The best shape of cluster for the t–J model on the hyperkagome lattice at n = 5/12

Spin-½ electrons move on an infinite three-dimensional lattice with sites A, B, C, D, E and F in each cell, and the operators c are projected so that no site is doubly occupied. Each cell's bonds, with the far end's cell offset in brackets, are A–B, A–C, A–D, B–C, B–E, C–F, D–B(1,0,0), D–E(1,0,0), E–C(0,1,0), E–F(0,1,0), F–A(0,0,1), F–D(0,0,1). Each site has four bonds.

  H = Σ_bonds [−t T_ij + J(S_i·S_j − (1/4) n_i n_j)],

with T_ij = Σ_σ (c†_iσ c_jσ + h.c.), n_i = n_i↑ + n_i↓ and S_i the spin at i. Here t = 1 and J = 1. There are n = 5/12 electrons per site, or 5/2 per cell, and e is the ground-state energy per site.

Which of these clusters of eight sites gives the highest lower bound on e? Sites are named by position, so B100 is site B of cell (1,0,0).
  (a) A000 B000 D000 E000 D010 E100 B110 C110
  (b) A000 B000 C000 D000 E000 E100 F110 A111
  (c) A000 B000 D000 E000 B100 E100 C110 F110
  (d) A000 B000 C000 D000 E000 C010 F010 E100
  (e) A000 B000 C000 D000 E000 F000 A001 D001
  (f) A000 D000 A100 B100 C100 E100 F100 F110
  (g) A000 B000 C000 D000 B100 E100 C110 F110
  (h) A010 D010 E100 A110 B110 C110 E110 F110
  (i) A000 D000 A100 B100 C100 E100 C110 F110

Bounds are rounded outwards (lower ones down, upper ones up). Gaps come from the printed numbers.

Averaging a ground state over the lattice's symmetries keeps its energy and gives equivalent terms equal means. All sites are equivalent. So if a cluster operator h has the same total coefficient, for each type of term, as one cell of H − μ Σ n_i, then 6e − 2.5μ = ⟨h⟩, which is at least the lowest level λ of h over all sectors of particle number and Sᶻ. Each bound has its own best μ, and a cluster's means refer to a mixture of the lowest states of h with the right density. A cell has twelve bonds, so with the sites numbered as listed, equal weights are:
cluster | bonds | shape | weight of a bond | of a site
(a) | 12 13 24 36 57 68 78 | path | 12/7 | 3/4
(b) | 12 13 14 23 25 46 67 78 | triangle, five dangling sites | 3/2 | 3/4
(c) | 12 13 24 35 36 56 67 68 78 | two triangles, three dangling sites | 4/3 | 3/4
(d) | 12 13 14 23 25 48 56 57 67 | two triangles, two dangling sites | 4/3 | 3/4
(e) | 12 13 14 23 25 36 67 68 78 | two triangles, two dangling sites | 4/3 | 3/4
(f) | 12 24 26 34 35 45 46 57 68 | two triangles, three dangling sites | 4/3 | 3/4
(g) | 12 13 14 23 45 46 56 67 68 78 | three triangles | 6/5 | 3/4
(h) | 12 25 27 36 38 45 46 56 57 68 | three triangles, one dangling site | 6/5 | 3/4
(i) | 12 24 26 34 35 45 46 67 68 78 | three triangles, one dangling site | 6/5 | 3/4

Upper bounds come from trial states. Uncorrelated sites, filled at random, have energy −25/288. A Fermi sea with one fixed spin direction on each site (a net spin of 0.21 per site) gives e ≤ −0.8839. Separate rods holding 19/24 of the bonds, in matrix-product states of bond dimension 120, give e ≤ −0.9927. A gap is the distance from a lower bound to −0.9927, relative to the energy −25/288 + 0.9927 ≈ 0.9059 gained over the uncorrelated sites.

Each bound is at its best μ. N lists the particle numbers in one optimal mixture, with uncertified probabilities.
cluster | equal weights | optimized weights | gap | N | seconds
(a) | −1.4373 | −1.3926 | 44% | 3 (0.67), 4 (0.33) | 0.9
(b) | −1.4404 | −1.3510 | 40% | 3 (0.67), 4 (0.33) | 1
(c) | −1.3979 | −1.3069 | 35% | 3 (0.68), 4 (0.30), 5 (0.02) | 2
(d) | −1.4069 | −1.3178 | 36% | 3 (0.67), 4 (0.33) | 2
(e) | −1.4229 | −1.2982 | 34% | 3 (0.67), 4 (0.33) | 1
(f) | −1.3803 | −1.2633 | 30% | 3 (0.68), 4 (0.31), 5 (0.01) | 0.8
(g) | −1.3889 | −1.2894 | 33% | 3 (0.69), 4 (0.28), 5 (0.03) | 0.8
(h) | −1.3727 | −1.2533 | 29% | 3 (0.74), 4 (0.18), 5 (0.08) | 2
(i) | −1.3512 | −1.2315 | 26% | 3 (0.69), 4 (0.29), 5 (0.02) | 0.9

Cluster (i) is best either way. Reweighting helps (e) most, by 0.1247.

The weights of (a), at μ = −2.1, round to
  h = −3.14(T_12 + T_78)/2 − 4.83(T_13 + T_68)/2 − 1.32(T_24 + T_57)/2 − 2.71 T_36 + 3.29(S_1·S_2 + S_7·S_8)/2 + 4.71(S_1·S_3 + S_6·S_8)/2 + 1.35(S_2·S_4 + S_5·S_7)/2 + 2.65 S_3·S_6 − 0.67(n_1 n_2 + n_7 n_8)/2 − 1.2(n_1 n_3 + n_6 n_8)/2 − 0.47(n_2 n_4 + n_5 n_7)/2 − 0.66 n_3 n_6 + 4.18(n_1 + n_8)/2 + 2.36(n_2 + n_7)/2 + 5.43(n_3 + n_6)/2 + 0.63(n_4 + n_5)/2.
With 0, 1, 2, … electrons the lowest levels are about 0.00, −1.88, −2.86, −3.105, −3.106, −2.67, −1.67, 0.49, 4.11. The proved minimum gives e ≥ [−3.1056 − 2.1 × 2.5]/6 = −1.3926.

The weights of (h), at μ = −1.41, round to
  h = −0.72 T_12 − 2.31 T_25 + 0.12 T_27 − 2.92(T_36 + T_68)/2 + 0.31 T_38 − 0.99 T_45 − 0.59 T_46 − 3.35 T_56 − 1.55 T_57 + 1.39 S_1·S_2 + 2.78 S_2·S_5 − 0.53 S_2·S_7 + 3.84(S_3·S_6 + S_6·S_8)/2 − 0.38 S_3·S_8 + 0.13 S_4·S_5 − 0.35 S_4·S_6 + 3.73 S_5·S_6 + 1.39 S_5·S_7 − 0.43 n_1 n_2 − 0.76 n_2 n_5 − 0.14 n_2 n_7 − 0.85(n_3 n_6 + n_6 n_8)/2 − 0.04 n_3 n_8 + 0.22 n_4 n_5 + 0.25 n_4 n_6 − 0.87 n_5 n_6 − 0.38 n_5 n_7 + 0.52 n_1 + 1.4 n_2 + 0.74(n_3 + n_8)/2 − 0.66 n_4 + 3.44 n_5 + 2.9 n_6 + 0.12 n_7.
The levels are about 0.00, −2.59, −3.968, −3.994, −3.999, −4.002, −4.005, −3.33, −0.32. The proved minimum gives e ≥ [−4.0053 − 1.41 × 2.5]/6 ≥ −1.2551. A separate certificate, not shown, has less rounded coefficients, and its own minimum over all particle numbers gives −1.2533.

For (i), at μ = −1.37, h is the sum over rows of the coefficient times the average of the operators.
operators | equal share | mean at equal shares (uncertified) | optimized coefficient, rounded
T_ij, total −12:
  T_12 | 1/10 | 0.41 | −1.16
  T_24, T_26 | 1/5 | 0.56 | −3.11
  T_34, T_45, T_67, T_68 | 2/5 | 0.58 | −5.6
  T_35, T_78 | 1/5 | 0.69 | 0.54
  T_46 | 1/10 | 0.40 | −2.67
S_i·S_j, total 12:
  S_1·S_2 | 1/10 | −0.01 | 1.94
  S_2·S_4, S_2·S_6 | 1/5 | −0.09 | 1.26
  S_3·S_4, S_4·S_5, S_6·S_7, S_6·S_8 | 2/5 | −0.10 | 7.14
  S_3·S_5, S_7·S_8 | 1/5 | −0.07 | −0.61
  S_4·S_6 | 1/10 | −0.05 | 2.27
n_i n_j, total −3:
  n_1 n_2 | 1/10 | 0.01 | −0.44
  n_2 n_4, n_2 n_6 | 1/5 | 0.17 | −0.8
  n_3 n_4, n_4 n_5, n_6 n_7, n_6 n_8 | 2/5 | 0.17 | −0.92
  n_3 n_5, n_7 n_8 | 1/5 | 0.09 | −0.07
  n_4 n_6 | 1/10 | 0.24 | −0.77
n_i, total 8.22:
  n_1 | 1/8 | 0.11 | 0.55
  n_2 | 1/8 | 0.43 | 1.29
  n_3, n_5, n_7, n_8 | 1/2 | 0.44 | 0.92
  n_4, n_6 | 1/4 | 0.52 | 5.46
The levels are about 0.00, −2.60, −3.951, −3.965, −3.965, −3.964, −3.88, −2.87, −0.40. The proved minimum gives e ≥ [−3.9655 − 1.37 × 2.5]/6 ≥ −1.2318. A separate certificate with less rounded coefficients gives −1.2315. Equal weights let ⟨n_4⟩ exceed ⟨n_1⟩ by 0.41, and the optimum brings both to about 0.42.

The gap 0.2388 of (i) splits among the terms of H by the difference of their uncertified means:
term | coefficient per site | mean in the bound | in the best trial state | part of the gap
T_ij | −2 | 0.5297 | 0.4132 | 0.233
S_i·S_j | 2 | −0.0550 | −0.0492 | 0.012
n_i n_j | −0.5 | 0.1242 | 0.1358 | −0.006

Two shapes can share H, each adding its own λ. Pairing (i) with (a), (b), (c), (d), (e), (f), (g) or (h) gains nothing at this precision.

Result: −1.2315 ≤ e ≤ −0.9927, a gap of 26%. The lower bound comes from the separate certificate for cluster (i). The best mean-field energy found, −0.8839, is too high by 0.1088 to 0.3476.

With J set to zero, the optimized bounds become (a) −1.2560, (b) −1.2042, (c) −1.1536, (d) −1.1654, (e) −1.1533, (f) −1.1145, (g) −1.1429, (h) −1.1037 and (i) −1.0816, so the lead is unchanged.